Lower bounds from spin-reflection positivity for a C₁₂H₁₂ non-Kekulé diradical with one square in the Pariser–Parr–Pople model

The molecule is C₁₂H₁₂, with the SMILES [CH2]C(=C)C(C=C)=CC1=CC([CH2])=C1. Its 12 carbons, numbered in that order, have one π orbital each, and the 12 bonds are 1–2–3, 4–5–6, 7–8–9–10–11, 2–4, 4–7, 8–12 and 10–12. The Hamiltonian is H = −t Σ hᵢⱼ + U Σ nᵢ↑nᵢ↓ + Σ Vᵢⱼ(nᵢ − 1)(nⱼ − 1), where hᵢⱼ = Σσ (c†ᵢσ cⱼσ + h.c.) hops along a bond. Here t = 2.4 eV and U = 11.26 eV. The geometry is idealized as flat, with bonds of 1.4 Å, regular rings, radial bonds from the rings and 120° angles in the chains; 1–2–4–5, 7–4–5–6, 2–4–7–8 and 4–7–8–12 are trans. The last sum has each pair of atoms once. At r Å apart, Vᵢⱼ is Ohno's form U/√(1 + (Ur/14.4)²) rounded to 0.01 eV, which at the shortest distances gives 7.59 eV at 1.40 Å, 6.11 eV at 1.98 Å and 5.25 eV at 2.425 Å.

E(M) is the lowest energy of this finite lattice model with 12 π electrons and Sᶻ = M, that is, with total spin at least M. We certify these energies and the spin gap.

Bounds are rounded outwards (lower ones down, upper ones up), unless marked ≈. Differences and percentages come from the printed numbers.

Atoms 1, 3, 4, 6, 8 and 10 form one sublattice, against six in the other, and we start from half the difference, M = 0. Exchange particles and holes for the down spins, with a sign on one sublattice. A state becomes a 924×924 matrix W, indexed by the occupations a of six up electrons and b of six down holes. H acts as L(W) = TW + WT + D∘W, where T is the spinless hopping, ∘ multiplies entries, and D(a, b) = ½Σᵢⱼ Vᵢⱼ(aᵢ − bᵢ)(aⱼ − bⱼ) with Vᵢᵢ = 11.26 eV. Moving one electron from atom 1 to 2 costs D = 11.26 − 7.59 = 3.67 eV. The matrix V has no eigenvalue below 1.75 eV, so the cross term −a·Vb is minus a Gram matrix.

Replacing a Hermitian W by |W| can't raise that term and changes no other, so some lowest state has W₀ ⪰ 0 (Lieb). If W ≻ 0 and L(W) ⪰ eW, then E(0) tr(W₀W) = tr(W₀L(W)) ≥ e tr(W₀W). This matrix form of Barta's bound needs only 924×924 factorizations for 853,776 amplitudes. The Hückel levels are ±5.553, ±4.800, ±2.962, ±2.400, ±0.840 and 0 (twice) eV. W = 1 has L(W) = 2T, so the lowest six give e ≈ 2×(−16.555) = −33.110 eV. The best determinant found gives −22.19035 eV and a converged Lanczos vector −23.54895 eV. Errors below are measured from the latter, as shares of the correlation energy between the two, 1.35860 eV.

The matrix exp(−βT) is a projected spin-density-wave state, and multiplying its entries by exp(−gD), a Jastrow factor, keeps it positive (β and g are in 1/eV). With tr W² = 1 and δ = 10⁻⁷ added to the diagonal, the largest e and the Rayleigh quotient bracket E(0) (a dash is below −100):

β | g = 0 | g = 0.02 | g = 0.05 | g = 0.07 | g = 0.1
0.3 | [−36, −21.6] | [−26.2, −21.4] | [−25.5, −20.8] | [−25.8, −20.3] | [−26.3, −19.4]
0.5 | [–, −22.4] | [−71, −22.71] | [−27.1, −22.82] | [−24.6, −22.71] | [−25.2, −22.2]
0.7 | [–, −22.1] | [–, −22.66] | [−40, −23.11] | [−27.0, −23.19] | [−25.2, −23.05]
1.5 | [–, −21.4] | [–, −22.1] | [−67, −22.91] | [−48, −23.20] | [−37, −23.33]
3 | [–, −21.1] | [–, −21.9] | [−90, −22.74] | [−84, −23.06] | [−78, −23.25]
10 | [–, −21.0] | [–, −21.8] | [–, −22.67] | [–, −23.00] | [–, −23.21]

The best lower bound here, at β = 0.5 and g = 0.07, errs by 77%, and the best upper bound, at β = 1.5 and g = 0.1, by 16%. The latter state's own lower bound is worse than that of W = 1. Lanczos vectors grown from W = 1 needn't be positive, so δ is tuned for their lower bounds.

steps | least eigenvalue of W | δ | E(0) ≥ | error | E(0) ≤ | error
4 | −0.03 | 0.1 | −28.40 | 357% | −19.507 | 298%
8 | −0.006 | 0.03 | −25.00 | 107% | −23.053 | 37%
12 | −0.003 | 0.1 | −26.81 | 240% | −23.444 | 7.7%
16 | −9×10⁻⁴ | 0.03 | −26.87 | 244% | −23.530 | 1.4%
24 | −2×10⁻⁴ | 0.001 | −24.13 | 43% | −23.54825 | 0.052%
32 | −2×10⁻⁵ | 10⁻⁴ | −23.646 | 7.1% | −23.54894 | 0.00074%

After 117 Lanczos steps, W's eigenvalues begin 0.627, 0.626, 0.170, 0.169 and 0.152, and two of the 924 are below 10⁻⁷. With δ = 10⁻⁹ it proves −23.54896 ≤ E(0) ≤ −23.54895 eV, in 16 s. Other sectors go the same way.

M | size of W | free electrons | E(M) ≥ | E(M) ≤ | E(M) − E(M − 1)
0 | 924 | −33.110 | −23.5490 | −23.5489 | –
1 | 792 | −33.110 | −23.5046 | −23.5045 | [0.0443, 0.0445]
2 | 495 | −31.430 | −22.3918 | −22.3917 | [1.1127, 1.1129]
3 | 220 | −26.630 | −18.8229 | −18.8228 | [3.5688, 3.5690]
4 | 66 | −20.706 | −14.6631 | −14.6630 | [4.1597, 4.1599]
5 | 12 | −11.106 | −7.7540 | −7.7539 | [6.9090, 6.9092]
6 | 1 | 0.000 | 0.0000 | 0.0000 | [7.7539, 7.7540]

So the ground state is a singlet, and the lowest state of higher spin is 0.0443 to 0.0445 eV above it, against 0.000 eV for free electrons.